A donor in a flat parabolic wire and a perpendicular magnetic field

The confinement has ω_x = 4, and B = 2 lies along z. In effective atomic units and without spin, H = ½(p + A)² + 8x² − 1/r, with A = (0, 2x). Enclose E, the lowest level with even parity under (x, y) → (−x, −y), in the 2D continuum.

Bounds, including intermediate ones, are rounded outwards (lower ones down, upper ones up), and each ε up to which W ≥ 0 is proved is rounded down. Gaps and percentages come from the printed numbers.

Expanded, H = H₀ − 1/r with H₀ = ½p² + 10x² + 2x p_y. Its normal modes have Ω⁴ − 20Ω² = 0, or Ω = 0 and 4.472. So its spectrum in the sector starts at E₀ ≈ 2.236.

By the diamagnetic inequality, 0.425(p + A)² − 1/r ≥ −2/0.85. The rest of H is at least 0.788, so E ≥ −1.565. Giving 0.395p² to the attraction puts its level n = 1/2 at −2/0.79. Then H₀ − 0.395p² has Ω⁴ − 4.2Ω² = 0, or Ω = 0 and 2.049, so it's at least 1.024. Together, E ≥ −1.508. From above, the trial function e^(−λr) with n, m = 1/2, 0 has ⟨H⟩ = 0.5λ² − 2λ + 7.5/λ², and λ = 2.7 gives E ≤ −0.726.

To prove E ≥ ε, show that H − ε has no negative eigenvalue. For a share t of the kinetic energy, write H − ε = [t(p² + λ²)/2 − 1/r] + W. The bracket is diagonal in the Sturmians, which are Coulomb functions with the common exponent λ and ⟨1/r⟩ = 1. Its entries are tλn − 1, with n = radial nodes + |m| + ½, so only the first few are negative. If W ≥ 0, then W ≥ WP(PWP)⁻¹PW for any projector P (Aronszajn), and with P on a few Sturmians that leaves a finite matrix. For one function φ, with w = ⟨s, Wφ⟩ on each Sturmian s, the determinant changes sign, so that one negative eigenvalue is lifted, if ⟨φ, Wφ⟩ + Σw²/(tλn − 1) < 0. Sturmians left out of a table have w = 0.

Take t = 0.458, λ = 3.5 and ε = −1.17. Then H₀ − 0.229p² has Ω⁴ − 10.84Ω² = 0, or Ω = 0 and 3.2924, so it's at least 1.6462. That is at least ε + tλ²/2 = 1.63525, so W ≥ 0. For the single Sturmian φ with n, m = 1/2, 0,
  Wφ = [0.9485/r − 4.955 + 10x² + 2x p_y]φ.
The table has each operator's element between s and φ at λ = 1. By scaling, w is their sum with the weights −4.955/3.5 ≈ −1.41571, 10/3.5³ ≈ 0.233236 and 2/3.5 ≈ 0.571429, plus 0.9485 for s = φ.
s (n, m) | overlap | x² | x p_y | w | tλn − 1 | w²/(tλn − 1)
1/2, 0 | 1/2 | 3/8 | 0 | 0.3281 | −0.1985 | −0.5423
3/2, 0 | −1/2 | −9/8 | 0 | 0.4455 | 1.4045 | 0.1413
5/2, 0 | 0 | 9/8 | 0 | 0.2624 | 3.0075 | 0.02289
5/2, 2 | 0 | 5√6/16 | √6/8 | 0.3535 | 3.0075 | 0.04155
5/2, −2 | 0 | 5√6/16 | −√6/8 | 0.003570 | 3.0075 | 4.2e-6
7/2, 0 | 0 | −3/8 | 0 | −0.08746 | 4.6105 | 0.0017
7/2, 2 | 0 | −√30/16 | 0 | −0.07984 | 4.6105 | 0.0014
7/2, −2 | 0 | −√30/16 | 0 | −0.07984 | 4.6105 | 0.0014
The last column and ⟨φ, Wφ⟩ = 0.3281 add up to −0.0040 < 0. That lifts the bracket's only negative entry, so E ≥ −1.17.

A mixture φ = Σ c·s does better, at t = 0.72, λ = 2.5 and ε = −1.12. Then H₀ − 0.36p² has Ω⁴ − 5.6Ω² = 0, or Ω = 0 and 2.3664, so it's at least 1.1832. That covers ε + tλ²/2 = 1.13. With ⟨X⟩ for ⟨s, Xφ⟩ at λ = 2.5,
  w = ⟨s, Wφ⟩ = 0.7·n·c − 2.005⟨1⟩ + 10⟨x²⟩ + 2⟨x p_y⟩.
s (n, m) | c | ⟨1⟩ | ⟨x²⟩ | ⟨x p_y⟩ | w | tλn − 1 | w²/(tλn − 1)
1/2, 0 | 10 | 1.800 | 0.1680 | 0 | 1.571 | −0.1 | −24.68
3/2, 0 | 1 | −1.400 | −0.4080 | 0 | −0.2230 | 1.7 | 0.029
5/2, 0 | 0 | −0.4000 | 0.2160 | 0 | 2.962 | 3.5 | 2.507
5/2, 2 | 0 | 0 | 0.2449 | 0.9798 | 4.409 | 3.5 | 5.554
5/2, −2 | 0 | 0 | 0.24495 | −0.97980 | 0.4899 | 3.5 | 0.069
7/2, 0 | 0 | 0 | 0.1200 | 0 | 1.200 | 5.3 | 0.2717
7/2, 2 | 0 | 0 | 0.02191 | 0.2739 | 0.7669 | 5.3 | 0.11
7/2, −2 | 0 | 0 | 0.02191 | −0.2739 | −0.3287 | 5.3 | 0.020
9/2, 0 | 0 | 0 | −0.09600 | 0 | −0.9600 | 7.1 | 0.13
9/2, 2 | 0 | 0 | −0.07589 | 0 | −0.7589 | 7.1 | 0.081
9/2, −2 | 0 | 0 | −0.07589 | 0 | −0.7589 | 7.1 | 0.081
Here Σ cw = 15.49 and the last column sums to −15.83. Their total is negative, so E ≥ −1.12.

Now P takes all Sturmians with n ≤ N. The upper bound is Rayleigh–Ritz's in the same shells, with its own λ, and both are checked in interval arithmetic.
N | functions | λ | t | lower | upper | gap/binding | seconds, given λ
1/2 | 1 | 3.5 | 0.458 | −1.17 | −0.72 | 0.14 | 0.02
3/2 | 2 | 4.5 | 0.298 | −1.16 | −0.86 | 0.091 | 0.01
5/2 | 5 | 3.5 | 0.447 | −1.083 | −1.024 | 0.018 | 0.02
9/2 | 13 | 4 | 0.356 | −1.0628 | −1.0539 | 0.0027 | 0.02
13/2 | 25 | 5 | 0.24 | −1.0583 | −1.05673 | 4.8e-4 | 0.01
19/2 | 50 | 5 | 0.24 | −1.05737 | −1.057201 | 5.1e-5 | 0.02
27/2 | 98 | 5 | 0.24 | −1.0572501 | −1.0572440 | 1.9e-6 | 0.03
39/2 | 200 | 6 | 0.17 | −1.057245533 | −1.057245464 | 2.1e-8 | 0.07
λ and t are only roughly tuned in each row, so a row can do worse than an earlier bound. With E₀ ≈ 2.2360679775, the binding energy obeys 3.293313441 ≤ E₀ − E ≤ 3.293313511, and relative gaps use its lower end. The earlier lower bounds fall short of the best upper one by 15% (diamagnetic inequality), 14% (shared kinetic energy), 3.4% (one-function projection) and 1.9% (mixture). For a host like InP (mass 0.08, permittivity 12.5) the energy unit is 13.9 meV, so this level lies about 45.8 meV below E₀ at 19.3 T.

Perturbation theory from −2 adds 1.875 at first order, and −3975/1024 (|m| = 0) and −2317/1024 (|m| = 2) at second order. Its total, −6.27, is below the best lower bound by 158% of the binding energy.

Keeping only the lowest angular momenta, at N = 19/2 and the same λ, with t searched afresh:
max abs(m) | its weight in ψ at N = 39/2 (uncertified) | lower | upper
0 | 0.9808 | −1.148 | −0.88
2 | 0.0181 | −1.070 | −1.041
4 | 0.0010 | −1.0593 | −1.0553
6 | 9.2e-5 | −1.05765 | −1.05697

At N = 19/2 and λ = 5, a small t leaves more Sturmians with tλn < 1, and a large t makes W ≥ 0 fail sooner:
t | 1/(tλ) | W ≥ 0 is proved up to ε = | lower
0.02 | 10.0 | 1.963 | −4.4
0.06 | 3.33 | 1.417 | −1.0586
0.1 | 2.00 | 0.871 | −1.05785
0.24 | 0.833 | −1.051 | −1.05737
0.47 | 0.426 | −4.248 | −4.25

The best Ritz function's moments (uncertified), with the first trial's in brackets, are ⟨1/r⟩ ≈ 4.92 (5.40), ⟨x²⟩ ≈ 0.0759 (0.103), ⟨y²⟩ ≈ 0.129 (0.103) and ⟨L_z⟩ ≈ 0.0380 (0).

Other levels, bounded the same way:
sector | level | lower | upper | level − E ≥ | ≤
odd m | 1 | 1.7345 | 1.7357 | 2.7917 | 2.7930

The sector's lowest level of H + gx² is concave in g, and its slope is the mean ⟨x²⟩. So the chords between lower bounds at ±g and E ≤ −1.057245464 enclose that mean.
g | lower at g | lower at −g | mean ≥ | ≤
2 | −0.910847374 | −1.215483188 | 0.0731 | 0.0792
0.2 | −1.042125586 | −1.072482589 | 0.07559 | 0.07619
0.02 | −1.055728321 | −1.058763916 | 0.075857 | 0.075923